21 spin-polarized electrons on Haldane's sphere at 2l = 35 with Coulomb repulsion in the n = 1 level

N = 21 spin-polarized electrons share the 36 orbitals of one Landau level on a sphere, a finite shell with l = 35/2. That is one flux quantum below the value 2l = (5/3) N + 1 of Jain's ν = 3/5 state. With n_m the number of pairs of angular momentum 2l − m (m odd), and Haldane's pseudopotentials V_m as coefficients,
H = 0.4482 n₁ + 0.3474 n₃ + 0.2595 n₅ + 0.2196 n₇ + 0.1955 n₉ + 0.1791 n₁₁ + 0.1671 n₁₃ + 0.1581 n₁₅ + 0.151 n₁₇ + 0.1455 n₁₉ + 0.141 n₂₁ + 0.1374 n₂₃ + 0.1346 n₂₅ + 0.1324 n₂₇ + 0.1307 n₂₉ + 0.1295 n₃₁ + 0.1288 n₃₃ + 0.1285 n₃₅.
These are the rounded values for 1/r (in units of e²/εℓ) in the n = 1 Landau level, with r the chord in magnetic lengths ℓ and radius √(33/2). There is no neutralizing background. Bound the ground-state energy E.

Bounds are rounded outwards (lower ones down, upper ones up), and the certificate's constant down. Gaps come from the printed numbers.

The 18 numbers n_m ≥ 0 sum to 210. Spread evenly over the pair states they give 47.207, the mean energy of all 5.6×10⁹ states. The occupations 110000011111111111000000001111111100 of the L_z orbitals give E ≤ 46.039. An unrestricted determinant (0.4 s) gives E ≤ 45.970. Gaps to the best upper bound are given as shares of the 1.237 gained below that mean.

Minimizing ⟨H⟩ over mean n_m, under conditions that every state obeys, bounds E from below. The rank-k density multipole has the square G_k = 21 + 2 Σ R_k(m) n_m ≥ 0, where the 6j symbol in R_k(m) = 36(−1)^m{35/2 35/2 35−m; 35/2 35/2 k} makes it a polynomial in x = (35 − m)(36 − m)/647.5 − 1: R₁ = x, R₂ = (3885 x² + 6 x − 1295)/2584. The 15 holes form h_m = n_m − (1/6) w_m ≥ 0 pairs in a channel of w_m states, so n₁ ≥ 23/2, n₃ ≥ 65/6, n₅ ≥ 61/6 and so on.
With G₁ alone, the minimum 38.121 has n₉ ≈ 31.14 and n₁₁ ≈ 178.86, where R₁ ≈ 0.084, −0.073 and G₁ = 0. Dually, with rounded multipliers, every V_m ≥ 0.1867 + 0.1041 R₁, and Σ R_k n_m ≥ −10.5, so E ≥ 210·0.1867 − 10.5·0.1041 ≥ 38.113.
With G₁ and G₂ alone, the minimum 41.665 has n₅ ≈ 7.06, n₇ ≈ 151.00 and n₃₅ ≈ 51.94, where R₂ ≈ −0.214, −0.404, 1.000 and G₁ = G₂ = 0. Dually, again with rounded multipliers, every V_m ≥ 0.2091 + 0.1485 R₁ + 0.0677 R₂, so E ≥ 210·0.2091 − 10.5·0.2162 ≥ 41.640.
With G₁, …, G₃ alone, the minimum 44.409 has n₁ ≈ 7.97, n₅ ≈ 101.81, n₁₉ ≈ 64.01 and n₂₁ ≈ 36.22, where R₃ ≈ 0.225, −0.450, 0.385, 0.246 and G₁ = G₂ = G₃ = 0.
With G₁, …, G₄ alone, the minimum 45.093 has n₁ ≈ 16.46, n₅ ≈ 79.55, n₁₅ ≈ 42.11, n₁₇ ≈ 52.41 and n₃₅ ≈ 19.47, where R₄ ≈ −0.082, −0.194, −0.015, −0.240, 1.000 and G₁ = G₂ = G₃ = G₄ = 0.
Each row gives the bound, and the multipole that its minimum violates most, both from unrounded n_m.
conditions | E ≥ | gap | worst multipole | time
G_k, k ≤ 1 | 38.121 | 635% | G₂ = −186 | <1 ms
G_k, k ≤ 2 | 41.665 | 348% | G₃ = −193 | <1 ms
G_k, k ≤ 3 | 44.409 | 126% | G₄ = −101 | 1 ms
G_k, k ≤ 4 | 45.093 | 71% | G₁₇ = −70 | 2 ms
G_k, k ≤ 5 | 45.164 | 65% | G₈ = −53 | 2 ms
G_k, k ≤ 6 | 45.164 | 65% | G₈ = −53 | 2 ms
G_k, k ≤ 8 | 45.168 | 65% | G₉ = −84 | 3 ms
G_k, k ≤ 10 | 45.312 | 53% | G₁₁ = −28 | 5 ms
G_k, k ≤ 12 | 45.343 | 51% | G₁₅ = −37 | 7 ms
G_k, k ≤ 16 | 45.353 | 50% | G₁₇ = −29 | 10 ms
G_k, k ≤ 20 | 45.364 | 49% | G₂₃ = −3.3 | 20 ms
G_k, k ≤ 28 | 45.369 | 49% | G₃₃ = −4.3 | 50 ms
G_k, k ≤ 35 | 45.373 | 48% | all ≥ 0 | 50 ms
all G_k, holes | 45.428 | 44% | all ≥ 0 | 70 ms
Onsager's choice, subtracting the potential's own multipole expansion, gives 43.830 (gap 173%).

A rounded certificate for the full linear program subtracts
0.08824 G₁ + 0.05368 G₂ + 0.02453 G₃ + 0.00667 G₄ + 0.00138 G₇ + 0.00182 G₈ + 0.00098 G₉ + 0.00022 G₁₅ + 0.00142 G₁₆ + 0.00201 G₁₇ + 0.00187 G₁₈ + 0.00084 G₁₉ + 0.0003 G₃₁ + 0.01115 h₃ + 0.00034 h₂₅ + 0.00003 h₂₇ + 0.00043 h₃₅
from H, leaving the constant −3.741022 and pair energies ≥ 0.234129. So E ≥ 210·0.234129 − 3.741022 ≥ 45.426. The best trial state's excess of 0.544 over that sits, by unrounded values, in G₂ (22%), G₃ (19%), h₃ (16%), G₁ (13%), G₄ (11%) and G₈ (3%), with the other 16% in smaller terms. The unrounded certificate, which isn't printed, proves the stronger 45.428.

For cubic O, O†O + OO† has no three-body part, so it constrains the n_m too. Its positivity for O = a†a†a† (T1: 48 blocks up to 6×6, 70 ms) gives 45.495 (gap 38%). Adding O = a†a†a (T2: 52 blocks up to 18×18, 0.2 s) gives 45.662 (gap 25%). In all, 45.662 ≤ E ≤ 45.970, with the lower bound from the run with T2, whose own certificate isn't printed.

The mean n_m for m ≤ 19 at each optimum, and the structure factor from all the unrounded n_m (uncertified):
m | x | spread evenly | linear program | + T1, T2 | best trial
1 | 0.84 | 23.00 | 17.60 | 18.33 | 19.22
3 | 0.63 | 21.67 | 10.83 | 15.73 | 18.71
5 | 0.44 | 20.33 | 42.21 | 28.28 | 22.46
7 | 0.25 | 19.00 | 17.28 | 22.46 | 22.12
9 | 0.08 | 17.67 | 16.00 | 18.41 | 19.88
11 | −0.07 | 16.33 | 9.93 | 14.97 | 16.01
13 | −0.22 | 15.00 | 10.05 | 12.57 | 13.32
15 | −0.35 | 13.67 | 17.92 | 11.85 | 12.28
17 | −0.47 | 12.33 | 12.88 | 12.16 | 11.84
19 | −0.58 | 11.00 | 16.92 | 12.15 | 11.47
G_k/21 for k = 1, …, 12, linear program: 0, 0, 0, 0, 1.05, 2.16, 0, 0, 0, 0.07, 1.10, 1.11.
+ T1, T2: 0.00, 0.03, 0.08, 0.24, 1.42, 0.70, 0.40, 0.30, 0.31, 0.49, 0.69, 0.80.
Best trial: 0.04, 0.11, 0.20, 0.42, 1.10, 0.44, 0.41, 0.47, 0.52, 0.52, 0.54, 0.56.

Adding ⟨H⟩ ≤ 45.97 and extremizing each quantity proves that every ground state has 12.81 ≤ ⟨n₁⟩ ≤ 22.89, 12.79 ≤ ⟨n₃⟩ ≤ 32.50, 0.91 ≤ ⟨G₅⟩ ≤ 36.41 and G₁ ≤ 3.49. As L(L + 1) = 323.75 G₁, its angular momentum is L ≤ 65/2, out of a possible 315/2.